Bose–Hubbard model on the zigzag chain at fixed chemical potential: moment bootstrap

Each site of the infinite zigzag chain (short bonds join i to i + 1, and long bonds i to i + 2) holds any number of bosons, n = b†b. A site has 2 short bonds and 2 long bonds.
H = −Σ_short (b_i†b_j + h.c.) − ½ Σ_long (b_i†b_j + h.c.) + (5/2) Σ n_i(n_i − 1) − (3/2) Σ n_i.
Bound e, the lowest energy per site over all particle numbers.

Bounds and proved ranges are rounded outwards (lower ends down, upper ends up). Gaps come from the rounded bounds.

For a first lower bound, dropping (b_i − b_j)†(b_i − b_j) ≥ 0 from every bond leaves (5/2)n(n − 1) − (9/2)n on each site. For n = 0, 1, 2, … this convex function starts 0, −9/2, −4, 3/2, so e ≥ −9/2.

Trial states give the upper bounds −2.937 from a mean-field product with ⟨n⟩ = 1.19 and |⟨b⟩| = 1.00; −3.010 from a product of clusters of 4 sites; −3.058, −3.084, −3.086 and −3.087 from matrix-product states of bond dimension 2, 4, 8 and 12.

The bootstrap works with the moments of a large periodic lattice's ground state, which stays a ground state when averaged over the space group, complex conjugation and the global phase. Let 1 be a neighbour of site 0 across a short bond and 2 be a neighbour across a long bond, and average over the choices. Then
e = −(3/2)⟨n⟩ + (5/2)⟨b†²b²⟩ − 2⟨b₀†b₁⟩ − ⟨b₀†b₂⟩.
Minimizing this under constraints that the ground state obeys gives a lower bound. For any operators O, the matrix ⟨O†O′⟩ is positive (positivity), and ⟨[H, O]⟩ = 0 (stationarity). As no O can lower the energy, the matrix G(O, O′) = ½⟨O†[H, O′] + O′†[H, O]⟩ is positive too (stability). For example,
G(b, b) = (3/2)⟨n⟩ − 5⟨b†²b²⟩ + 2⟨b₀†b₁⟩ + ⟨b₀†b₂⟩
G(b†, b†) = −3/2 + (17/2)⟨n⟩ + 5⟨b†²b²⟩ − 2⟨b₀†b₁⟩ − ⟨b₀†b₂⟩
G(n, n) = 2⟨b₀†b₁⟩ + ⟨b₀†b₂⟩
G(b², b²) = −2⟨b†²b²⟩ − 10⟨b†³b³⟩ + 4⟨b₀†²b₀b₁⟩ + 2⟨b₀†²b₀b₂⟩
G(b†b², b†b²) = −(7/2)⟨b†²b²⟩ − (27/2)⟨b†³b³⟩ − 5⟨b†⁴b⁴⟩ + 4⟨b₀†²b₀b₁⟩ + 2⟨b₀†²b₀b₂⟩ + 2⟨b₀†³b₀²b₁⟩ + ⟨b₀†³b₀²b₂⟩
G(b†², b†²) = 4 + 68⟨n⟩ + 62⟨b†²b²⟩ + 10⟨b†³b³⟩ − 8⟨b₀†b₁⟩ − 4⟨b₀†b₂⟩ − 4⟨b₀†²b₀b₁⟩ − 2⟨b₀†²b₀b₂⟩
G(b, b†b²) = −(7/2)⟨b†²b²⟩ − 5⟨b†³b³⟩ + 2⟨b₀†²b₀b₁⟩ + ⟨b₀†²b₀b₂⟩

The first rung is positivity for the operators 1, b₀², b₀³, and b, b† and n on site 0 and its 4 neighbours. Later rungs add stationarity and stability, which grow with the moments in use, and these groups of operators with their adjoints (not counting any that the first rung has):
hops (8 operators): b_i†b_j, n_j on bonds at site 0
far (48 operators): b within seven steps
two-step (20 operators): b_i†b_k for two-step paths that contain site 0, other than the hops
cubics (42 operators): b_i, n_i b_i, n_i b_j, b_i†b_j² on the hops' bonds
pairs (17 operators): b_i², b_i b_j there
quartics (25 operators): b_i†²b_i², b_i†²b_i b_j, n_i n_j there
integers: ⟨O†(n₀ − m)(n₀ − m − 1)O′⟩ is positive, for m = 0…3 and O of degree 2 or less
Each dual certificate is checked in interval arithmetic. Its residual is controlled by a priori bounds ⟨b†ᵏbᵏ⟩ ≤ 1.9, 1.8, 1.5, 1.7, … for k = 1, 2, …, which follow from G(bᵏ, bᵏ) ≥ 0.

Each row keeps the earlier constraints. Where there was a choice, the first column shows the gap that each candidate would leave, and the best was taken. Gaps to −3.087 are relative to the size of the best trial state's hopping energy, which is 3.08.
gap if added | added | moments | largest matrix | e ≥ | gap | seconds (other candidates excluded)
– | first rung | 11 | 6 | −4.901 | 59% | 0.03
– | stationarity and stability | 17 | 6 | −4.901 | 59% | 0.03
hops 10%, far 59%, two-step 13%, cubics 10%, pairs 59%, quartics 42%, integers 46% | cubics | 95 | 26 | −3.405 | 10% | 0.06
hops 6.0%, far 9.9%, two-step 5.5%, pairs 8.8%, quartics 5.6%, integers 7.6% | two-step | 186 | 26 | −3.256 | 5.5% | 0.1
hops 4.5%, far 5.2%, pairs 4.8%, quartics 3.4%, integers 4.6% | quartics | 588 | 51 | −3.191 | 3.4% | 0.9
hops 2.7%, far 2.5%, pairs 3.3%, integers 3.3% | far | 1170 | 51 | −3.164 | 2.5% | 4
hops 1.8%, pairs 2.5%, integers 2.5% | hops | 1170 | 59 | −3.141 | 1.8% | 5
pairs 1.8%, integers 1.8% | integers | 1191 | 59 | −3.141 | 1.8% | 5
– | pairs | 1191 | 59 | −3.141 | 1.8% | 6
The last rung has 175 stationarity equations. Its gap is 4.8% without stability, 3.2% without quartics, 2.9% without cubics, 2.6% without far, 2.5% without two-step, 2.4% without hops, 1.9% without stationarity and still 1.8% without integers or without pairs.

Some optimal moments of the first and last rungs follow. They are uncertified, and quantities at an optimum use their unrounded values. Extremizing a moment on the last rung, with the energy held below the best trial state's, proves a range for it. A dash marks a first-rung moment that isn't in e, or a range that wasn't calculated.
moment | first rung | last rung | proved range
⟨n⟩ | 1.40 | 1.21 | 1.12 to 1.30
⟨b†²b²⟩ | 0.56 | 0.70 | 0.55 to 0.87
⟨b₀†b₁⟩ | 1.40 | 1.04 | 0.94 to 1.13
⟨b₀†b₂⟩ | 1.400 | 0.998 | –
⟨n₀n₁⟩ | – | 1.348 | –
⟨b†³b³⟩ | – | 0.174 | –
At the last optimum, G(b, b†b²)² ≤ G(b, b) G(b†b², b†b²) reads 0.680² ≤ 1.39 × 1.34. The density is strictly between 1 and 2, which excludes a Mott insulator of integer filling. Maximizing e under the same constraints, with no trial state, gives e ≤ −1.603. In all, −3.141 ≤ e ≤ −3.087. Fitted to the last rung's moments, the operator A ≈ b₀ + 0.77n₀b₀ − 0.65 Σ_short b_j + 0.087 Σ_long b_j + 0.023n₀ Σ_short b_j + 0.0006n₀ Σ_long b_j − 0.42 Σ_short n_j b_j + 0.075 Σ_long n_j b_j has ⟨A†A⟩ = 0.0012 before rounding, against 1.2 for its first term alone, so its square is a nearly tight constraint.

With stationarity, stability, cubics, two-step and quartics added, at other chemical potentials:
coefficient of Σ n | e ≥ | trial state's e | ⟨n⟩
1 | −0.808 | −0.743 | 0.51 to 0.80
−1/4 | −1.834 | −1.746 | 0.79 to 1.09
−11/4 | −4.88 | −4.75 | 1.31 to 1.61
−4 | −6.89 | −6.75 | 1.57 to 1.87